Eight protons and eight neutrons in the 0g9/2 shell with a schematic force: bounds on the lowest I = 0, T = 0 level

Eight protons and eight neutrons occupy one j = 9/2 orbit, a finite basis of 20 states. In MeV,
H = n₀ + 2 n₁ − 3 n₂ − 3 n₃ + n₅ − 3 n₆ + n₇ + n₈ − 2 n₉,
where n_J counts the pairs of angular momentum J = 0, …, 9 (isospin 1 for even J, 0 for odd). Bound E, the lowest of the three levels with total spin I = 0 and isospin T = 0.

Bounds are rounded outwards (lower ones down, upper ones up). Gaps and percentages come from the printed numbers.

⟨H⟩ depends only on the mean n_J ≥ 0, so minimizing it under any conditions that every state obeys bounds E from below. There are 16·15/2 = 120 pairs, so E ≥ 120·(−3) = −360. Written as a sum over pairs, T² fixes Y = n₀ + n₂ + n₄ + n₆ + n₈ at T(T + 1)/2 + 3·16·14/8 = 84. Likewise I² fixes X = 2 n₁ + 6 n₂ + 12 n₃ + 20 n₄ + 30 n₅ + 42 n₆ + 56 n₇ + 72 n₈ + 90 n₉ at I(I + 1) + 16·14·j(j + 1) = 5544. These sum rules give −339.70, at n₃ = 204/13, n₆ = 84 and n₉ = 264/13.

The square of the rank-k multipole operator (k = 2, …, 9) can't be negative. Recoupled into pairs, it is G_k = 16 + 2 Σ R_k(J) n_J ≥ 0, with R_k(J) = −10(−1)^J{9/2 9/2 J; 9/2 9/2 k} (a 6j symbol). The isovector one (k ≥ 1) is G′_k = 48 + 2 (Σ_(J even) − 3 Σ_(J odd)) R_k(J) n_J ≥ 0. The four holes form pairs too. In a channel of w = 2J + 1 (singlet) or 3(2J + 1) (triplet) states, reordering the operators counts h_J = n_J + w(1 − 2·16/20) ≥ 0 of them, so n₀ ≥ 9/5, n₁ ≥ 9/5, n₂ ≥ 9, n₃ ≥ 21/5, n₄ ≥ 81/5, n₅ ≥ 33/5, n₆ ≥ 117/5, n₇ ≥ 9, n₈ ≥ 153/5 and n₉ ≥ 57/5. The SO(5) quasi-spin Casimir gives n₀ = [(16 − v)(10 − v)/4 + t(t + 1)]/10 at seniority v and reduced isospin t. State counting allows (v, t) = (0, 0) and (4, 0), with n₀ = 4 and 9/5, so n₀ ≤ 4.

Of these 28 inequalities the minimum violates 15. Each step imposes the violated one that raises the bound most. Only the closest runners-up are named, and bounds come from the unrounded minima.
1. Imposing n₈ ≥ 153/5 gives E ≥ −229.07, at n₃ = 357/13, n₆ = 267/5, n₈ = 153/5 and n₉ = 111/13. In its place, G₆ (which was −61) would give −249.47, G′₂ (which was −133) would give −268.99 and n₄ ≥ 81/5 would give −286.53.
2. G₆ = 16 + (858 n₀ + 130 n₁ − 416 n₂ − 160 n₃ + 328 n₄ + 104 n₅ − 365 n₆ + 247 n₇ − 75 n₈ + 9 n₉)/429 is −44.8 there. Imposing G₆ ≥ 0 gives E ≥ −162.62, at n₀ ≈ 14.64, n₃ ≈ 19.58, n₆ ≈ 38.76, n₈ = 153/5 and n₉ ≈ 16.42. In its place, n₄ ≥ 81/5 would give −175.90, n₇ ≥ 9 would give −198.14 and G′₂ (which was −100) would give −199.55.
3. Imposing n₇ ≥ 9 gives E ≥ −141.38, at n₀ = 913/73, n₃ ≈ 16.80, n₆ ≈ 40.89, n₇ = 9, n₈ = 153/5 and n₉ ≈ 10.20. In its place, n₅ ≥ 33/5 would give −142.87.
4. Imposing n₅ ≥ 33/5 gives E ≥ −121.63, at n₀ ≈ 11.38, n₃ ≈ 12.34, n₅ = 33/5, n₆ ≈ 42.02, n₇ = 9, n₈ = 153/5 and n₉ ≈ 8.06. In its place, G′₅ (which was −73) would give −127.60.
5. Imposing n₄ ≥ 81/5 gives E ≥ −109.91, at n₀ ≈ 2.25, n₃ ≈ 12.68, n₄ = 81/5, n₅ = 33/5, n₆ ≈ 34.95, n₇ = 9, n₈ = 153/5 and n₉ ≈ 7.72. In its place, G₅ (which was −17) would give −112.09.
6. Imposing n₁ ≥ 9/5 gives E ≥ −102.61, at n₀ ≈ 1.82, n₁ = 9/5, n₃ ≈ 10.88, n₄ = 81/5, n₅ = 33/5, n₆ ≈ 35.38, n₇ = 9, n₈ = 153/5 and n₉ ≈ 7.72. In its place, G′₈ (which was −16) would give −104.61.
7. Imposing n₂ ≥ 9 gives E ≥ −99.30, at n₀ = 49/30, n₁ = 9/5, n₂ = 9, n₃ ≈ 6.83, n₄ = 81/5, n₅ = 33/5, n₆ = 797/30, n₇ = 9, n₈ = 153/5 and n₉ ≈ 11.77. In its place, G₇ (which was −15) would give −99.53.
8. Imposing n₀ ≥ 9/5 gives E ≥ −98.54, at n₀ = 9/5, n₁ = 9/5, n₂ = 9, n₃ = 438/65, n₄ = 81/5, n₅ = 33/5, n₆ = 132/5, n₇ = 9, n₈ = 153/5 and n₉ = 771/65.
Now all 28 hold, and G₆ is no longer tight. The linear program's multipliers give a certificate, in which no term after the first is negative in this sector. Using Σ n_J = 120,
H = −1281/13 + (47/13) h₈ + (134/39) h₇ + (49/13) h₅ + (128/39) h₄ + (200/39) h₁ + (6/13) h₂ + (59/13) h₀ − (5/13) (Y − 84) + (1/78) (X − 5544) ≥ −1281/13.
Leaving out one group at a time, the linear program falls to −112.46 without the hole pairs, and can spare seniority, the G′_k, the even-rank G_k or the odd-rank G_k.

Trial states in this sector bound E from above. The one of seniority 0, with n_J ≈ 4.00, 1.96, 9.09, 4.58, 16.36, 7.20, 23.64, 9.82, 30.91, 12.44, gives E ≤ −80.94. One of greatest G₂, with n_J ≈ 2.99, 2.56, 10.63, 4.42, 16.38, 6.61, 23.40, 9.00, 30.60, 13.40, gives E ≤ −87.82. The best I = 0, T = 0 vector in 145 determinants (0.2 s), with n_J ≈ 2.09, 1.96, 11.23, 5.11, 16.27, 6.61, 23.67, 9.65, 30.73, 12.67, gives E ≤ −92.36. The best vector's excess of 6.18 MeV over −98.54 comes from the certificate's terms (multiplier times value in the unrounded state), led by (134/39)·0.647 for h₇ (36%), (59/13)·0.291 for h₀ (21%), (6/13)·2.23 for h₂ (17%), (200/39)·0.164 for h₁ (14%) and (47/13)·0.133 for h₈ (8%).

For O of the form a†a†a† (T1) or a†a†a (T2), the three-body terms of O†O + OO† ≥ 0 cancel, which leaves 49 matrix conditions on the n_J, of size ≤ 10. Step 8 violates ten, above all T2 at rank 5/2 and isospin 1/2. That one implies 93 n₀ − 31 n₁ − 6 n₂ − 47 n₃ + 50 n₄ + 89 n₅ − 40 n₆ + 59 n₇ − 10 n₈ − 29 n₉ ≥ 0, where step 8 has −37, and this cut alone gives −98.14. With all 49, a minimum (uncertified) has n_J ≈ 2.11, 1.80, 10.40, 5.92, 16.20, 6.60, 24.69, 9.03, 30.60, 12.66.
conditions | E ≥ | gap | time
sum rules | −339.70 | 3302% | <1 ms
linear program | −98.54 | 83% | 5 ms
+ T1 | −98.54 | 83% | 20 ms
+ T2 | −96.42 | 54% | 60 ms
Gaps to the upper bound are shares of the 7.49 MeV of binding below −84.87, the mean energy of all T = 0 states. So −96.42 ≤ E ≤ −92.36 MeV, with the lower bound from the T2 row, whose own certificate isn't printed.

Nearby spins have these numbers of levels, two lower bounds and upper bound.
I | levels | linear program | + T1, T2 | E ≤
0 | 3 | −98.54 | −96.42 | −92.36
2 | 6 | −98.47 | −96.35 | −91.71
3 | 2 | −98.39 | −95.79 | −87.25
4 | 7 | −98.29 | −96.18 | −92.62
5 | 4 | −98.16 | −95.61 | −90.48
6 | 7 | −98.00 | −95.90 | −92.16
7 | 4 | −97.83 | −95.34 | −91.30
8 | 7 | −97.62 | −95.46 | −91.85
The lowest T = 0 level lies at or below −92.62. Run on all 15 possible spins, listed or not, the linear program leaves I ≤ 13 for it, the least bound among the rest being −92.05 at I = 14. Adding T1 and T2 leaves I ≤ 12, the least bound among the rest being −92.05 at I = 14, where only the linear program was run.